The lowest σ level of BHe⁶⁺ at R = 0.64, by local energies

In atomic units and in the 3D continuum, one electron has h = −∇²/2 − 5/r₁ − 2/r₂, with the two centres fixed 0.64 apart. Bound its lowest energy E.

Final and intermediate bounds are rounded outwards (lower ones down, upper ones up), with their coefficients and those of P rounded in the safe direction. Gaps come from the printed bounds.

1. The united atom. Giving the centres 5/7 and 2/7 of the kinetic energy makes h an average of two atoms of charge 7: E ≥ −7²/2 = −24.5.

2. Separation. Put ξ = (r₁ + r₂)/0.64, η = (r₂ − r₁)/0.64, x = (1 − η)/2 and ψ = (ξ + c)^σ·e^(βη − pξ)P(x), with σ = 4.48/(2p) − 1. Then hψ/ψ + 2p²/0.64² = (GP/P − f)/(2r₁r₂), where y = 1/(ξ + c),
f = σ[2pc + σ + 1 − 2(p(c² − 1) + cσ)y + (σ − 1)(c² − 1)y²] and GP = x(1 − x)(4(p² − β²)P + 4βP′ − P″) + (1 − 2x)((2β − 1.92)P − P′).
By Barta's inequality, P > 0 and GP ≥ P·max f prove that h is at least −2p²/R², with R the distance between the centres. P comes from the power series, and a polynomial is nonnegative on [0, 1] if its coefficients' running sums are.
At p = 1.84, σ = 4.48/3.68 − 1 ≈ 0.21739, and c = 0.9 gives f ≤ 0.985 + 0.067y + 0.033y² ≤ 1.030 for 0 < y ≤ 1/1.9.
With β = 1, P = 1 − 0.95x + 1.14x² has GP − 1.030P = 0.0249x + 0.22132x² + 10.641216x³ − 10.878336x⁴, with running sums 0, 0.0249, 0.24622, 10.887436, 0.0091.
So E ≥ −2·1.84²/0.64² = −529/32 ≥ −16.5313.
At p = 1.809, σ = 4.48/3.618 − 1 ≈ 0.23825, and c = 0.94 gives f ≤ 1.1053 − 0.0063y + 0.0212y² ≤ 1.1077 for 0 < y ≤ 1/1.94.
With β = 1.1, P = 1 − 0.83x + 0.76x² − 0.04x³ + 0.31x⁴ has GP − 1.1077P = 0.0023 + 0.024915x − 0.00161292x² + 0.06888716x³ + 5.3498738x⁴ − 2.7421266x⁵ − 2.55747644x⁶, with running sums 0.0023, 0.027215, 0.02560208, 0.09448924, 5.44436304, 2.70223644, 0.14476.
So E ≥ −2·1.809²/0.64² ≥ −15.9790.
At p = 1.799, σ = 4.48/3.598 − 1 ≈ 0.24514, and c = 0.94 gives f ≤ 1.1344 − 0.0103y + 0.0216y² ≤ 1.1349 for 0 < y ≤ 1/1.94.
With β = 1.1, P = 1 − 0.855x + 0.701x² − 0.114x³ + 0.205x⁴ + 0.099x⁵ has GP − 1.1349P = 0.0001 + 0.0005435x + 0.00641968x² − 0.004381576x³ + 0.02031824x⁴ + 3.926252576x⁵ − 3.092634024x⁶ − 0.802454796x⁷, with running sums 0.0001, 0.0006435, 0.00706318, 0.002681604, 0.022999844, 3.94925242, 0.856618396, 0.0541636.
So E ≥ −2·1.799²/0.64² ≥ −15.8028.
At p = 1.797, σ = 4.48/3.594 − 1 ≈ 0.24652, and c = 0.94 gives f ≤ 1.1402 − 0.0111y + 0.0217y² ≤ 1.1403 for 0 < y ≤ 1/1.94.
With β = 1.2, P = 1 − 0.661x + 0.534x² − 0.012x³ + 0.163x⁴ + 0.102x⁵ + 0.095x⁶ has GP − 1.1403P = 0.0007 + 0.0024943x + 0.005655204x² − 0.00349738x³ + 0.008658644x⁴ − 0.0129843x⁵ + 3.680784504x⁶ − 2.877297852x⁷ − 0.67989942x⁸, with running sums 0.0007, 0.0031943, 0.008849504, 0.005352124, 0.014010768, 0.001026468, 3.681810972, 0.80451312, 0.1246137.
So E ≥ −2·1.797²/0.64² ≥ −15.7677.

3. A trial state. Take e^(−1.7ξ)Y with Y = 1 + 1.3η + 1.3η² + 0.6η³. The volume element is (ξ² − η²)dξ dη. So for charges Z₁ and Z₂ and a decay rate w in ξ, ⟨h⟩ = 2⟨w²(ξ² − 1) + (1 − η²)Y′²/Y² − R(Z₁ + Z₂)ξ − R(Z₁ − Z₂)η⟩/(R²⟨ξ² − η²⟩), with separate averages over ξ and η. The weight e^(−3.4ξ) on ξ > 1 gives ⟨ξ⟩ = 22/17 and ⟨ξ²⟩ = 509/289. Also
Y² = 1 + 2.6η + 4.29η² + 4.58η³ + 3.25η⁴ + 1.56η⁵ + 0.36η⁶ and (1 − η²)Y′² = 1.69 + 6.76η + 9.75η² + 2.6η³ − 8.2η⁴ − 9.36η⁵ − 3.24η⁶.
The weight Y² has mean 548/175 on |η| < 1, and gives ⟨η⟩ = 10529/16440, ⟨η²⟩ = 4451/8220 and ⟨(1 − η²)Y′²/Y²⟩ = 993/1096. So
⟨h⟩ ≈ 2(1.7²·0.761246 + 0.9060219 − 4.48·1.294118 − 1.92·0.6404501)/(0.64²(1.761246 − 0.5414842)), and ⟨h⟩ ≤ −15.6972.

Result: −15.7677 ≤ E ≤ −15.6972. Relative to the trial state's total binding, 15.6972, the gaps are 56.1% (united atom), 5.3% (P of degree 2), 1.8% (P of degree 4), 0.67% (P of degree 5) and 0.45% (P of degree 6). Numerical separation gives −15.7097 (uncertified), 0.058 above the lower bound and 0.0125 below the upper. At p = 1.797, the best functions of ξ and η would have max f ≈ 1.13960 and min GP/P ≈ 1.15408 (uncertified), where the proof has 1.1403 for both.
With the centres' own energy 10/0.64, the total lies between −0.1427 and −0.0722, at least 12.3573 above the separated limit −25/2.

Second case. One electron has h = −∇²/2 − 5/r₁ − 2/r₂, with the two centres fixed 0.95 apart.

1. The united atom. As in the last case.

2. Separation. Put ξ = (r₁ + r₂)/0.95, η = (r₂ − r₁)/0.95, x = (1 − η)/2 and ψ = (ξ + c)^σ·e^(βη − pξ)P(x), with σ = 6.65/(2p) − 1. Then hψ/ψ + 2p²/0.95² = (GP/P − f)/(2r₁r₂), where y = 1/(ξ + c),
f = σ[2pc + σ + 1 − 2(p(c² − 1) + cσ)y + (σ − 1)(c² − 1)y²] and GP = x(1 − x)(4(p² − β²)P + 4βP′ − P″) + (1 − 2x)((2β − 2.85)P − P′).
At p = 2.77, σ = 6.65/5.54 − 1 ≈ 0.20036, and c = 0.97 gives f ≤ 1.318 − 0.012y + 0.010y² ≤ 1.318 for 0 < y ≤ 1/1.97.
With β = 1.6, P = 1 − 0.97x + 3.13x² has GP − 1.318P = 0.002 + 0.02256x + 22.411508x² + 41.59656x³ − 64.013508x⁴, with running sums 0.002, 0.02456, 22.436068, 64.032628, 0.01912.
So E ≥ −2·2.77²/0.95² ≥ −17.0037.
At p = 2.61, σ = 6.65/5.22 − 1 ≈ 0.27395, and c = 0.95 gives f ≤ 1.708 − 0.003y + 0.020y² ≤ 1.712 for 0 < y ≤ 1/1.95.
With β = 1.8, P = 1 − 0.97x + 1.2x² + 0.4x³ + 1.56x⁴ has GP − 1.712P = 0.008 − 0.00246x + 0.016452x² + 0.021028x³ + 53.95656x⁴ − 30.693456x⁵ − 22.289904x⁶, with running sums 0.008, 0.00554, 0.021992, 0.04302, 53.99958, 23.306124, 1.01622.
So E ≥ −2·2.61²/0.95² ≥ −15.0961.
At p = 2.58, σ = 6.65/5.16 − 1 ≈ 0.28876, and c = 0.949 gives f ≤ 1.7862 − 0.0101y + 0.0205y² ≤ 1.7865 for 0 < y ≤ 1/1.949.
With β = 1.9, P = 1 − 0.84x + 0.73x² + 0.04x³ + 0.5x⁴ + 0.61x⁵ has GP − 1.7865P = 0.0035 + 0.00426x + 0.063851x² + 0.006932x³ + 0.135686x⁴ + 30.425111x⁵ − 22.998584x⁶ − 7.433216x⁷, with running sums 0.0035, 0.00776, 0.071611, 0.078543, 0.214229, 30.63934, 7.640756, 0.20754.
So E ≥ −2·2.58²/0.95² ≥ −14.7511.
At p = 2.573, σ = 6.65/5.146 − 1 ≈ 0.29227, and c = 0.948 gives f ≤ 1.8035 − 0.0096y + 0.0210y² ≤ 1.8042 for 0 < y ≤ 1/1.948.
With β = 2, P = 1 − 0.655x + 0.515x² + 0.043x³ + 0.272x⁴ + 0.316x⁵ + 0.416x⁶ has GP − 1.8042P = 0.0008 − 0.000183x + 0.00600902x² + 0.00650912x³ − 0.012023552x⁴ + 0.007894164x⁵ + 24.262230704x⁶ − 19.8766684x⁷ − 4.360227456x⁸, with running sums 0.0008, 0.000617, 0.00662602, 0.01313514, 0.001111588, 0.009005752, 24.271236456, 4.394568056, 0.0343406.
So E ≥ −2·2.573²/0.95² ≥ −14.6711.

3. A trial state. Take e^(−2.44ξ)Y with Y = 1 + 2η + 2.4η² + 2.5η³ + 1.4η⁴. The weight e^(−4.88ξ) on ξ > 1 gives ⟨ξ⟩ = 147/122 and ⟨ξ²⟩ = 11117/7442. Also
Y² = 1 + 4η + 8.8η² + 14.6η³ + 18.56η⁴ + 17.6η⁵ + 12.97η⁶ + 7η⁷ + 1.96η⁸ and (1 − η²)Y′² = 4 + 19.2η + 49.04η² + 75.2η³ + 56.97η⁴ − 10.4η⁵ − 78.65η⁶ − 84η⁷ − 31.36η⁸.
The weight Y² has mean about 9.7159683 on |η| < 1, and gives ⟨η⟩ ≈ 0.7765975, ⟨η²⟩ ≈ 0.6550098 and ⟨(1 − η²)Y′²/Y²⟩ ≈ 1.751808. So
⟨h⟩ ≈ 2(2.44²·0.493819 + 1.751808 − 6.65·1.204918 − 2.85·0.7765975)/(0.95²(1.493819 − 0.6550098)), and ⟨h⟩ ≤ −14.6209.

Result: −14.6711 ≤ E ≤ −14.6209. Relative to the trial state's total binding, 14.6209, the gaps are 67.6% (united atom), 16.3% (P of degree 2), 3.3% (P of degree 4), 0.89% (P of degree 5) and 0.34% (P of degree 6). Numerical separation gives −14.6280 (uncertified). At p = 2.573, the best functions of ξ and η would have max f ≈ 1.80360 and min GP/P ≈ 1.81989 (uncertified), where the proof has 1.8042 for both.
With the centres' own energy 10/0.95, the total lies between −4.1448 and −4.0945, at least 8.3552 above the separated limit −25/2.

Third case. One electron has h = −∇²/2 − 5/r₁ − 2/r₂, with the two centres fixed 1.4 apart.

1. The united atom. As in the last case.

2. Separation. Put ξ = (r₁ + r₂)/1.4, η = (r₂ − r₁)/1.4, x = (1 − η)/2 and ψ = (ξ + c)^σ·e^(βη − pξ)P(x), with σ = 9.8/(2p) − 1. Then hψ/ψ + 2p²/1.4² = (GP/P − f)/(2r₁r₂), where y = 1/(ξ + c),
f = σ[2pc + σ + 1 − 2(p(c² − 1) + cσ)y + (σ − 1)(c² − 1)y²] and GP = x(1 − x)(4(p² − β²)P + 4βP′ − P″) + (1 − 2x)((2β − 4.2)P − P′).
At p = 4.2, σ = 9.8/8.4 − 1 ≈ 0.16667, and c = 1 gives f ≤ 1.60 − 0.05y ≤ 1.6 for 0 < y ≤ 1/2.
With β = 2.5, P = 1 − 0.8x + 8.7x² + 16x³ has GP − 1.6P = 0.2x + 2.512x² + 904.1x³ − 173.012x⁴ − 728.96x⁵, with running sums 0, 0.2, 2.712, 906.812, 733.8, 4.84.
So E ≥ −2·4.2²/1.4² = −18.
At p = 3.76, σ = 9.8/7.52 − 1 ≈ 0.30319, and c = 0.96 gives f ≤ 2.584 + 0.003y + 0.017y² ≤ 2.590 for 0 < y ≤ 1/1.96.
With β = 2.9, P = 1 − 0.99x + 1.8x² + 2.2x³ + 7.32x⁴ + 16.1x⁵ has GP − 2.590P = 0.0265x + 0.038304x² + 0.062016x³ + 1.86536x⁴ + 1155.090248x⁵ − 784.166688x⁶ − 368.85744x⁷, with running sums 0, 0.0265, 0.064804, 0.12682, 1.99218, 1157.082428, 372.91574, 4.0583.
So E ≥ −2·3.76²/1.4² ≥ −14.4262.
At p = 3.7, σ = 9.8/7.4 − 1 ≈ 0.32432, and c = 0.959 gives f ≤ 2.7312 − 0.0089y + 0.0177y² ≤ 2.7313 for 0 < y ≤ 1/1.959.
With β = 3, P = 1 − 0.932x + 0.745x² − 0.006x³ + 0.663x⁴ + 1.225x⁵ + 2.429x⁶ has GP − 2.7313P = 0.0007 − 0.0000284x + 0.0050615x² + 0.0081078x³ − 0.0096119x⁴ + 0.0047975x⁵ + 207.2769923x⁶ − 161.04536x⁷ − 45.56804x⁸, with running sums 0.0007, 0.0006716, 0.0057331, 0.0138409, 0.004229, 0.0090265, 207.2860188, 46.2406588, 0.6726188.
So E ≥ −2·3.7²/1.4² = −1369/98 ≥ −13.9694.

3. A trial state. Take e^(−3.54ξ)Y with Y = 1 + 2η + 4η² + 10η³ + 8η⁴. The weight e^(−7.08ξ) on ξ > 1 gives ⟨ξ⟩ = 202/177 and ⟨ξ²⟩ = 41429/31329. Also
Y² = 1 + 4η + 12η² + 36η³ + 72η⁴ + 112η⁵ + 164η⁶ + 160η⁷ + 64η⁸ and (1 − η²)Y′² = 4 + 32η + 180η² + 576η³ + 1228η⁴ + 1312η⁵ − 388η⁶ − 1920η⁷ − 1024η⁸.
The weight Y² has mean 15731/315 on |η| < 1, and gives ⟨η⟩ = 13328/15731, ⟨η²⟩ ≈ 0.7420842 and ⟨(1 − η²)Y′²/Y²⟩ = 44224/15731. So
⟨h⟩ ≈ 2(3.54²·0.322385 + 2.811264 − 9.8·1.141243 − 4.2·0.8472443)/(1.4²(1.322385 − 0.7420842)), and ⟨h⟩ ≤ −13.8762.

Result: −13.9694 ≤ E ≤ −13.8762. Relative to the trial state's total binding, 13.8762, the gaps are 76.6% (united atom), 29.7% (P of degree 3), 4.0% (P of degree 5) and 0.67% (P of degree 6). Numerical separation gives −13.9328 (uncertified). At p = 3.7, the best functions of ξ and η would have max f ≈ 2.73085 and min GP/P ≈ 2.75128 (uncertified), where the proof has 2.7313 for both.
With the centres' own energy 10/1.4, the total lies between −6.8266 and −6.7333, at least 5.6734 above the separated limit −25/2.